N-representability conditions along a potential curve: starting from 4 electrons in 5 orbitals of the molecule BB=C

We compare three geometries.
A. The molecule CH₄B₂ (SMILES BB=C, with its heavy atoms numbered from the left). Bond lengths in Å: B1–B2 1.58; B2–C 1.40.
B. The molecule CH₄B₂, with its B1–B2 bond stretched from 1.58 to 2.60 Å. Bond lengths in Å: B2–C 1.40.
C. The molecule CH₄B₂, with its B1–B2 bond stretched from 1.58 to 3.80 Å. Bond lengths in Å: B2–C 1.40.

We keep 4 electrons in 5 localized RHF/6-31G orbitals, and freeze the other 16. Filled in the mean field: 1 = σ(B1–B2), 2 = π(B2–C). Empty: 3 = p(B1), 4 = σ*(B1–B2), 5 = π*(B2–C).

H = Σ h_pq E_pq + ½ Σ (pq|rs)(E_pq E_rs − δ_qr E_ps), where E_pq = a_p†a_q + b_p†b_q, and a and b annihilate up and down electrons. Our bounds are for this finite model, defined by these rounded integrals, with h_pq = h_qp, (pq|rs) = (qp|rs) = (rs|pq) and all others zero. Repulsion integrals under 10 were replaced by their mean field. All energies are in millihartree. H leaves out the nuclear repulsion and the frozen electrons' energy, which change with the geometry, so only the gaps can be compared between geometries. Each integral is given at A/B/C.
h11 = −1852/−1342/−1122, h22 = −1339/−1237/−1190, h33 = −1074/−822/−648, h44 = −848/−1042/−922, h55 = −1115/−1030/−972, h14 = 120/172/217, h23 = 8/18/0, h25 = −144/−84/−64, h35 = −54/−34/−8
(11|11) = 612/438/358, (11|22) = 317/257/238, (11|33) = 409/313/246, (11|44) = 562/424/337, (11|55) = 357/307/285, (22|22) = 400/424/429, (22|33) = 234/152/112, (22|44) = 309/243/201, (22|55) = 418/418/417, (33|33) = 475/481/481, (33|44) = 424/371/341, (33|55) = 244/170/123, (44|44) = 560/456/381, (44|55) = 347/288/235, (55|55) = 460/444/442
(12|12) = 22/13/13, (13|13) = 29/18/12, (14|14) = 113/125/136, (15|15) = 31/29/30, (23|23) = 26/0/0, (24|24) = 10/0/0, (25|25) = 119/119/118, (34|34) = 30/25/21, (45|45) = 20/20/16
(11|14) = −17/−29/−50, (11|23) = 26/0/0, (11|25) = 98/74/66, (11|35) = −20/0/0, (22|14) = −51/−71/−84, (22|23) = −45/−18/0, (22|25) = −29/−47/−50, (33|14) = 73/100/118, (33|23) = 55/17/0, (33|25) = 47/30/17, (33|35) = −19/0/0, (44|14) = 0/14/32, (44|23) = 25/0/0, (44|25) = 90/67/47, (44|35) = −26/0/0, (55|14) = −71/−92/−109, (55|23) = −47/−16/0, (55|25) = −21/−11/0
(12|13) = 14/0/0, (12|15) = 24/18/19, (12|34) = 15/0/0, (12|45) = −18/−14/−14, (13|15) = 10/0/0, (13|34) = 27/20/15, (14|23) = 31/10/0, (14|25) = −26/−30/−34, (15|24) = −14/−13/−12, (15|34) = 11/0/0, (15|45) = −23/−23/−22, (23|25) = 18/0/0, (24|45) = 12/11/0, (25|35) = −26/0/0

We want one set of conditions that bounds the energy E of the lowest singlet well at all three geometries. Which are needed where? The variational 2-RDM (two-electron reduced density matrix) lower bound, or bootstrap, is a semidefinite program. Its unknowns are the one- and two-body moments (expectation values), and it minimizes ⟨H⟩ under conditions that the true state meets. The moments that it finds, the minimizer, need not be those of any state. They can be taken real, and averaged over spin rotations and the changes of orbitals' signs that leave H unchanged. We start with the sum rules ⟨N⟩ = 4, ⟨E_pq N⟩ = 4⟨E_pq⟩ and ⟨S²⟩ = 0, and with ⟨O†O⟩ ≥ 0 for every O that removes two electrons (the P condition), adds two (Q) or moves one (G). At each step we try further conditions, going on to larger ones, up to a limit, if none gains much. We shortlist them by their results, and from that list keep the cheapest that lowers the largest gap at least nine tenths as much as the best.

For orbital 1, say, α1 = a1†a1, β1 = b1†b1, α1′ = 1 − α1, n1 = E11, m1 = 2 − n1, S1 is its spin, and z1, s1 and d1 project on zero, single and double occupation. Numbers are computed in floating point unless they are called proved. Proved bounds are rounded outwards. Unproved energies and gains can be off by 1 in their last digit, as we round them so that they add up. Working uses the printed numbers, an expectation value given without working uses the unrounded moments, and a 0 may be a small number rounded.

The upper bounds come from trial states. Their main configurations are given as the number of electrons in each orbital, with their weights rounded down.
At A, the lowest singlet eigenvector is at −4185.670, with 22000 94.0%, 20002 3.6%, 20101 1.1%, 02020 0.29%, 20200 0.25%, 11110 0.21%.
At B, the lowest singlet eigenvector is at −3347.950, with 22000 91.2%, 02020 3.8%, 20002 3.4%, 11011 0.75%, 00022 0.17%, 21001 0.12%.
At C, the lowest singlet eigenvector is at −3000.863, with 22000 76.4%, 02020 14.4%, 20002 3.0%, 12010 2.5%, 11011 2.2%, 00022 0.68%.

Step 1. P, Q and G leave gaps of 1.793, 3.830 and 4.557.

We look at A. We show a few of the moments, rounded, in units of 10⁻⁴. We mostly pick ones that differ a lot from the trial state's, or that a test below depends on.
moment | meaning | trial state | minimizer
z1 | σ(B1–B2) empty | 42 | 59
m1m2 | holes in σ(B1–B2) times holes in π(B2–C) | 44 | 128
m1n5 | holes in σ(B1–B2) times electrons in π*(B2–C) | 33 | 94
n4n5 | electrons in σ*(B1–B2) times electrons in π*(B2–C) | 18 | 62
S1·S2 | spin correlation of σ(B1–B2) and π(B2–C) | −7 | −11
E41² | a pair from σ(B1–B2) to σ*(B1–B2) | −1109 | −1197
E51E42 | electrons from σ(B1–B2) to π*(B2–C) and from π(B2–C) to σ*(B1–B2) | 231 | 511
Against the trial state, the minimizer changes the terms of H that move no electrons by +2.71. Among the others, it saves most on moving two electrons from σ(B1–B2) and π(B2–C) to σ*(B1–B2) and π*(B2–C) (−1.00), then a pair from σ(B1–B2) to σ*(B1–B2) (−1.00), then a pair from σ(B1–B2) to p(B1) (−0.61).

To find the numbered tests, we scan thousands of simple inequalities at the minimizer, and pick a few that it breaks, favouring short ones with a large estimated gain. For contrast, we sometimes add one that it meets.

(1) W = 2 S1·S4 + S1·S2 vanishes unless σ(B1–B2) has an unpaired electron. If only orbital 4 has one too, W ≥ −3/2, and if only 2 has, W ≥ −¾. If both have, W is ¾ in the quartet and −¾ ± ½√3 in the doublets. So, rounding down, W ≥ −(13/8) s1.
⟨(13/8) s1 + 2 S1·S4 + S1·S2⟩ = (13/8)(24) + 2(−17) + (−11) = −6, which is impossible. The trial state gives 10.

We look at B.
moment | meaning | trial state | minimizer
m1m2 | holes in σ(B1–B2) times holes in π(B2–C) | 162 | 411
m1n5 | holes in σ(B1–B2) times electrons in π*(B2–C) | 166 | 390
S1·S2 | spin correlation of σ(B1–B2) and π(B2–C) | −55 | −6
S4·S5 | spin correlation of σ*(B1–B2) and π*(B2–C) | −56 | −10
E52² | a pair from π(B2–C) to π*(B2–C) | −3729 | −3940
Against the trial state, the minimizer changes the terms of H that move no electrons by +4.29. Among the others, it saves most on moving a pair from π(B2–C) to π*(B2–C) (−2.51), then a pair from σ(B1–B2) to σ*(B1–B2) (−2.38), then a pair from σ(B1–B2) to π*(B2–C) (−1.59).
With K = n3 + n4 + n5 electrons excited, ⟨K(K − 1)⟩/⟨K⟩ would be 1 for double excitations alone. It is 1.07 in the trial state and 1.39 in the minimizer, whose excitations come in larger bunches.

Erdahl's T1 condition is ⟨O†O + OO†⟩ ≥ 0 for any sum O of products of three annihilators. The three-body terms cancel.
(2) This tests the amplitude for moving two electrons from π(B2–C) and σ*(B1–B2) to σ(B1–B2) and π*(B2–C) with the T1 operators u = a1a4b5, v = a1b4a5 and w = a2a4b4, writing (u,v) for ⟨u†v + vu†⟩.
(u,u) = ⟨α1α4β5 + α1′α4′β5′⟩ = ⟨½ m1 − ¼ m1n4 − ¼ m1n5 + ¼ n4n5 + ⅓ S1·S4 − ⅓ S1·S5 − ⅓ S4·S5⟩ = ½(964) − ¼(1860) − ¼(390) + ¼(344) + ⅓(−14) − ⅓(10) − ⅓(−10) ≈ 0.8
(v,v) = ⟨α1β4α5 + α1′β4′α5′⟩ = ⟨½ m1 − ¼ m1n4 − ¼ m1n5 + ¼ n4n5 − ⅓ S1·S4 + ⅓ S1·S5 − ⅓ S4·S5⟩ = ½(964) − ¼(1860) − ¼(390) + ¼(344) − ⅓(−14) + ⅓(10) − ⅓(−10) ≈ 16.8
(w,w) = ⟨α2α4β4 + α2′α4′β4′⟩ = ⟨½ m2 + d4 − ½ m2n4⟩ = ½(926) + 455 − ½(358) = 739
(u,v) = ⟨−a4†b5†b4a5⟩ = ⟨⅔ S4·S5⟩ = ⅔(−10) ≈ −6.7
(u,w) = ⟨a1†b5†b4a2⟩ = ⟨⅓ E12E54 + ⅙ E52E14⟩ = ⅓(727) + ⅙(−298) ≈ 193
(v,w) = ⟨−a1†a5†a4a2⟩ = ⟨−⅙ E12E54 + ⅙ E52E14⟩ = −⅙(727) + ⅙(−298) ≈ −171
For O = 5u − 3v − 2w, (O,O) = 25(0.8) + 9(16.8) + 4(739) − 30(−6.7) − 20(193) + 12(−171) ≈ −2584, which is impossible. The trial state gives 389.

We look at C.
moment | meaning | trial state | minimizer
m1n5 | holes in σ(B1–B2) times electrons in π*(B2–C) | 555 | 761
m2n5 | holes in π(B2–C) times electrons in π*(B2–C) | 1826 | 2174
S1·S2 | spin correlation of σ(B1–B2) and π(B2–C) | −157 | −60
S1·S5 | spin correlation of σ(B1–B2) and π*(B2–C) | −47 | 27
E52² | a pair from π(B2–C) to π*(B2–C) | −3812 | −4224
Against the trial state, the minimizer changes the terms of H that move no electrons by +5.51. Among the others, it saves most on moving a pair from π(B2–C) to π*(B2–C) (−4.86), then a pair from σ(B1–B2) to π*(B2–C) (−2.08), then a pair from σ(B1–B2) to σ*(B1–B2) (−1.86).

(3) X = m2 − n5, or 2 less the electrons in π(B2–C) and π*(B2–C), takes integer values, so X² ≥ X.
⟨X⟩ = ⟨m2 − n5⟩ = 1193 − 1127 = 66
⟨X²⟩ = ⟨m2 + n5 + 2 z2 + 2 d5 − 2 m2n5⟩ = 1193 + 1127 + 2(517) + 2(509) − 2(2174) = 24
⟨½X(X − 1)⟩ = ½(24) − ½(66) = −21, which is impossible. The trial state gives 5.9. Mixing in 21/26.9 ≈ 78% of the trial state would repair it, so alone it can close at most that much of the gap.

(4) This tests the amplitude for moving two electrons from π(B2–C) and σ*(B1–B2) to σ(B1–B2) and π*(B2–C) with the T1 operators u = a1a4b5, v = b1a4a5 and w = a2a4b4.
(u,u) = ⟨α1α4β5 + α1′α4′β5′⟩ = ⟨½ m1 − ¼ m1n4 − ¼ m1n5 + ¼ n4n5 + ⅓ S1·S4 − ⅓ S1·S5 − ⅓ S4·S5⟩ = 31
(v,v) = ⟨β1α4α5 + β1′α4′α5′⟩ = ⟨½ m1 − ¼ m1n4 − ¼ m1n5 + ¼ n4n5 − ⅓ S1·S4 − ⅓ S1·S5 + ⅓ S4·S5⟩ = 110
(w,w) = ⟨α2α4β4 + α2′α4′β4′⟩ = ⟨½ m2 + d4 − ½ m2n4⟩ = 1772
(u,v) = ⟨−a1†b5†b1a5⟩ = ⟨⅔ S1·S5⟩ = 18
(u,w) = ⟨a1†b5†b4a2⟩ = ⟨⅓ E12E54 + ⅙ E52E14⟩ = 452
(v,w) = ⟨−a5†b1†b4a2⟩ = ⟨−⅙ E12E54 − ⅓ E52E14⟩ = −140
For O = 4u − v − w, (O,O) = 16(31) + 110 + 1772 − 8(18) − 8(452) + 2(−140) = −1662, which is impossible. The trial state gives 378.

T2 is like T1, but for products of a creator followed by two annihilators. T2′ extends T2 by letting each of its two squares add its own single annihilators, on any of the same orbitals, to O. Braces limit O to some orbitals. Three sets in braces give the orbitals for each of O's three factors. Doublet or quartet limits O to that spin. We can ask that a few orbitals have a positive reduced density matrix, with only the electron numbers and spins that the other orbitals can complete. Its higher moments are new unknowns, shared with any other condition on those orbitals.
A condition's cost is its number of Lagrange multipliers: one for an equation or inequality, and r(r + 1)/2 for each spin block with r rows, which makes 1000 for P, Q and G. Its gain is the rise in the bound when we add it and solve again.
To search for good orbitals for a type of condition, we estimate the gains of many choices at one geometry, solve with up to three of the most promising, and list the best at that geometry. Other candidates may just take the orbitals of a numbered test. In all we solve with 20 conditions, and list 13.
condition | cost | gain at A | gain at B | gain at C | largest gap
(3) alone | 1 | 0.000 | 0.006 | 0.163 | 4.394
(2) with any coefficients | 6 | 0.000 | 1.231 | 1.045 | 3.512
density matrix of {2,5} | 15 | 0.000 | 0.031 | 0.273 | 4.284
T1 on {4}{1,2}{4,5} | 24 | 0.002 | 1.347 | 1.290 | 3.267
T2 on {1,2} | 39 | 0.000 | 0.000 | 0.000 | 4.557
quartet T2 on {1,4,5}†{1,5}{2,5} | 45 | 0.000 | 1.213 | 2.169 | 2.617
quartet T1 | 55 | 0.000 | 0.000 | 0.000 | 4.557
(1) for every choice of orbitals | 60 | 0.026 | 0.000 | 0.007 | 4.550
density matrix of {1,2,4} | 91 | 0.202 | 0.775 | 0.886 | 3.671
(2) for every choice of orbitals | 120 | 0.000 | 1.475 | 0.746 | 3.811
(4) for every choice of orbitals | 120 | 0.000 | 1.165 | 1.189 | 3.368
T2 on {1,4,5}†{5}{1,2,5} | 141 | 0.021 | 1.513 | 1.980 | 2.577
T2′ on {1,2}†{1}{4,5} | 146 | 0.193 | 0.932 | 1.052 | 3.505
We keep quartet T2 on {1,4,5}†{1,5}{2,5}, and the gaps become 1.793, 2.617 and 2.388.

Step 2. The largest gap is at B.
moment | meaning | trial state | minimizer
n3 | electrons in p(B1) | 34 | 118
m1m2 | holes in σ(B1–B2) times holes in π(B2–C) | 162 | 412
m1n4 | holes in σ(B1–B2) times electrons in σ*(B1–B2) | 1692 | 1760
E51² | a pair from σ(B1–B2) to π*(B2–C) | −358 | −975
E41E52 | electrons from σ(B1–B2) to σ*(B1–B2) and from π(B2–C) to π*(B2–C) | 703 | 1028
⟨K(K − 1)⟩/⟨K⟩ is 1.34, against 1.07 in the trial state.

(5) X = m1 − n4, or 2 less the electrons in σ(B1–B2) and σ*(B1–B2), takes integer values, so X² ≥ X.
⟨X⟩ = ⟨m1 − n4⟩ = 950 − 892 = 58
⟨X²⟩ = ⟨m1 + n4 + 2 z1 + 2 d4 − 2 m1n4⟩ = 950 + 892 + 2(440) + 2(418) − 2(1760) = 38
⟨½X(X − 1)⟩ = ½(38) − ½(58) = −10, which is impossible. The trial state gives 8. So alone it can close at most 10/18 ≈ 56% of the gap.

(6) Let T = S1 + S2 + S4, the spin of σ(B1–B2), π(B2–C) and σ*(B1–B2), and X = s2 − s1 − s4. If just 2 is singly occupied, X = 1 and a spin is left over, so T² ≥ ¾. Otherwise X ≤ 0. So T² ≥ ¾X.
⟨T² − ¾X⟩ = ⟨(3/2) s1 + (3/2) s4 + 2 S1·S2 + 2 S1·S4 + 2 S2·S4⟩ = (3/2)(70) + (3/2)(56) + 2(−37) + 2(−17) + 2(0) = 81, so it holds. The trial state gives 144.

(7) This tests the amplitude for moving a pair from σ(B1–B2) to π*(B2–C) with the T1 operators u = a1b1a4, v = a1b2a5 and w = a4a5b5.
(u,u) = ⟨α1β1α4 + α1′β1′α4′⟩ = ⟨½ n4 + z1 − ½ m1n4⟩ = 6
(v,v) = ⟨α1β2α5 + α1′β2′α5′⟩ = ⟨½ n5 + ¼ m1m2 − ¼ m1n5 − ¼ m2n5 − ⅓ S1·S2 + ⅓ S1·S5 − ⅓ S2·S5⟩ = 33
(w,w) = ⟨α4α5β5 + α4′α5′β5′⟩ = ⟨1 − ½ n4 − n5 + d5 + ½ n4n5⟩ = 9220
(u,v) = ⟨a5†b2†b1a4⟩ = ⟨⅓ E21E54 + ⅙ E51E24⟩ = 2
(u,w) = ⟨a5†b5†b1a1⟩ = ⟨½ E51²⟩ = −487
(v,w) = ⟨−a4†b5†b2a1⟩ = ⟨−⅓ E41E52 − ⅙ E51E42⟩ = −507
For O = 13u + 9v + w, (O,O) = 169(6) + 81(33) + 9220 + 234(2) + 26(−487) + 18(−507) = −8413, which is impossible. The trial state gives 3340.

We solve with 18 conditions, and list 10.
condition | cost | gain at A | gain at B | gain at C | largest gap
(5) alone | 1 | 0.000 | 0.037 | 0.000 | 2.580
(7) with any coefficients | 6 | 0.000 | 0.391 | 0.032 | 2.356
density matrix of {1,4} | 15 | 0.000 | 0.037 | 0.000 | 2.580
T2 on {1,2} | 39 | 0.000 | 0.000 | 0.000 | 2.617
T2 on {2,5}†{1,4}{1,4} | 39 | 0.081 | 0.663 | 0.165 | 2.223
T2′ on {1,2}†{4}{1,2} | 115 | 0.085 | 0.006 | 0.000 | 2.611
(7) for every choice of orbitals | 120 | 0.000 | 0.391 | 0.014 | 2.374
T1 on {1,4}{4,5}{1,2,5} | 130 | 0.124 | 1.176 | 0.748 | 1.669
T1 on {2,5}{1,2,5}{1,4,5} | 146 | 0.098 | 1.334 | 1.934 | 1.695
quartet T2 on {1,4,5}†{1,4,5}{2,4,5} | 171 | 0.470 | 1.349 | 1.276 | 1.323
We keep quartet T2 on {1,4,5}†{1,4,5}{2,4,5}, and the gaps become 1.323, 1.268 and 1.112.

Step 3. The largest gap is at A.
moment | meaning | trial state | minimizer
m1m2 | holes in σ(B1–B2) times holes in π(B2–C) | 44 | 130
m1n4 | holes in σ(B1–B2) times electrons in σ*(B1–B2) | 159 | 187
m1n5 | holes in σ(B1–B2) times electrons in π*(B2–C) | 33 | 98
E21² | a pair from σ(B1–B2) to π(B2–C) | 119 | 149
E51E42 | electrons from σ(B1–B2) to π*(B2–C) and from π(B2–C) to σ*(B1–B2) | 231 | 498

(8) This tests the amplitude for moving a pair from σ(B1–B2) to π(B2–C) with the T1 operators u = a1b1a4, v = b1a2a5 and w = a2b2a4.
(u,u) = ⟨α1β1α4 + α1′β1′α4′⟩ = ⟨½ n4 + z1 − ½ m1n4⟩ = ½(105) + 51 − ½(187) = 10
(v,v) = ⟨β1α2α5 + β1′α2′α5′⟩ = ⟨½ n5 + ¼ m1m2 − ¼ m1n5 − ¼ m2n5 − ⅓ S1·S2 − ⅓ S1·S5 + ⅓ S2·S5⟩ = ½(886) + ¼(130) − ¼(98) − ¼(1763) − ⅓(−12) − ⅓(1) + ⅓(1) = 14.25
(w,w) = ⟨α2β2α4 + α2′β2′α4′⟩ = ⟨½ n4 + z2 − ½ m2n4⟩ = ½(105) + 524 − ½(67) = 543
(u,v) = ⟨−a2†a5†a4a1⟩ = ⟨−⅙ E21E54 + ⅙ E51E24⟩ = −⅙(1) + ⅙(−5) = −1
(u,w) = ⟨a2†b2†b1a1⟩ = ⟨½ E21²⟩ = ½(149) = 74.5
(v,w) = ⟨−a5†b1†b2a4⟩ = ⟨−⅓ E12E54 − ⅙ E52E14⟩ = −⅓(185) − ⅙(−35) ≈ −56
For O = 5u − 3v − w, (O,O) = 25(10) + 9(14.25) + 543 − 30(−1) − 10(74.5) + 6(−56) ≈ −130, which is impossible. The trial state gives 182.

We solve with 24 conditions, and list 11.
condition | cost | gain at A | gain at B | gain at C | largest gap
(8) with any coefficients | 6 | 0.059 | 0.000 | 0.018 | 1.268
T1 on {2,3,5} | 37 | 0.287 | 0.207 | 0.022 | 1.090
T2 on {3,5} | 39 | 0.001 | 0.000 | 0.000 | 1.322
T1 on {1,2}{1,2}{4,5} | 39 | 0.078 | 0.005 | 0.186 | 1.263
quartet T1 | 55 | 0.000 | 0.000 | 0.000 | 1.323
T2 on {1,4}†{2,5}{2,3,5} | 157 | 0.287 | 0.284 | 0.289 | 1.036
T2 on {2,4}†{1,5}{2,4} | 172 | 0.003 | 0.284 | 0.140 | 1.320
T1 on {1,2,3,5} | 220 | 0.447 | 0.366 | 0.197 | 0.915
T2′ on {1,4}†{2,5}{2,3,5} | 372 | 0.296 | 0.285 | 0.289 | 1.027
T2 on {1,2,5}†{1,2}{4,5} | 378 | 0.276 | 0.038 | 0.152 | 1.230
T1 on {1,2}{2,4,5}{1,2,3,5} | 423 | 0.566 | 0.468 | 0.672 | 0.800
We keep T1 on {1,2}{2,4,5}{1,2,3,5}, and the gaps become 0.757, 0.800 and 0.440.

Step 4. The largest gap is at B.
moment | meaning | trial state | minimizer
n3 | electrons in p(B1) | 34 | 71
m2n3 | holes in π(B2–C) times electrons in p(B1) | 34 | 96
m2n5 | holes in π(B2–C) times electrons in π*(B2–C) | 1565 | 1596
E42² | a pair from π(B2–C) to σ*(B1–B2) | 70 | 240
E41E52 | electrons from σ(B1–B2) to σ*(B1–B2) and from π(B2–C) to π*(B2–C) | 703 | 793

(9) This tests the amplitude for moving a pair from σ(B1–B2) to σ*(B1–B2) with the T1 operators u = a2b2a5, v = a1b1a5 and w = a4b4a5.
(u,u) = ⟨α2β2α5 + α2′β2′α5′⟩ = ⟨½ n5 + z2 − ½ m2n5⟩ = ½(847) + 381 − ½(1596) = 6.5
(v,v) = ⟨α1β1α5 + α1′β1′α5′⟩ = ⟨½ n5 + z1 − ½ m1n5⟩ = ½(847) + 417 − ½(196) = 742.5
(w,w) = ⟨α4β4α5 + α4′β4′α5′⟩ = ⟨1 − n4 − ½ n5 + d4 + ½ n4n5⟩ = 10000 − 900 − ½(847) + 400 + ½(147) = 9150
(u,v) = ⟨a2†b2†b1a1⟩ = ⟨½ E21²⟩ = ½(58) = 29
(u,w) = ⟨a4†b4†b2a2⟩ = ⟨½ E42²⟩ = ½(240) = 120
(v,w) = ⟨a4†b4†b1a1⟩ = ⟨½ E41²⟩ = ½(−3876) = −1938
For O = 20u − 3v − w, (O,O) = 400(6.5) + 9(742.5) + 9150 − 120(29) − 40(120) + 6(−1938) = −1475.5, which is impossible. The trial state gives 2378.

We solve with 15 conditions, and list 10.
condition | cost | gain at A | gain at B | gain at C | largest gap
(9) with any coefficients | 6 | 0.000 | 0.025 | 0.001 | 0.775
quartet T1 | 55 | 0.000 | 0.000 | 0.000 | 0.800
T1 on {2,5}{4,5}{1,2,4} | 130 | 0.000 | 0.131 | 0.083 | 0.757
T1 on {4,5}{1,3,4}{1,3,5} | 181 | 0.138 | 0.084 | 0.012 | 0.716
T1 on {1,2,4,5} | 220 | 0.001 | 0.189 | 0.148 | 0.756
quartet T2 on {1,2,4,5} | 300 | 0.101 | 0.248 | 0.136 | 0.656
T2′ on {4,5}†{1,2,4}{1,2,4} | 372 | 0.000 | 0.004 | 0.168 | 0.796
T2 on {2,4}†{2,4}{1,3,5} | 378 | 0.000 | 0.088 | 0.004 | 0.757
all of T1 | 875 | 0.530 | 0.520 | 0.194 | 0.280
T2 on {1,2,4}†{1,2,5}{2,4,5} | 1074 | 0.080 | 0.177 | 0.094 | 0.677
We keep all of T1, and the gaps become 0.227, 0.280 and 0.246.

The non-parallelity error, the largest gap less the smallest, has gone from 2.764 to 0.053. For comparison, P, Q and G would leave 0.248, 0.281 and 0.265 with all of T1 at a cost of 875, or 0.007, 0.032 and 0.025 with all of T2′ at a cost of 10455.

For the conditions that we kept, the Lagrange multipliers write H as a constant plus terms with nonnegative expectation values (a sum-of-squares certificate, too long to print). Rounding them and the trial states, checking in exact arithmetic and rounding the result outwards proves −4185.897 ≤ E(A) ≤ −4185.669, −3348.230 ≤ E(B) ≤ −3347.949 and −3001.109 ≤ E(C) ≤ −3000.862.
Evaluating the certificate in the trial state shows where the remaining gap at B is, rounded so as to add up: 0.039 in P, 0.005 in Q, 0.154 in G, 0.002 in quartet T2 on {1,4,5}†{1,4,5}{2,4,5} and 0.080 in all of T1. The other conditions have under 0.001 each.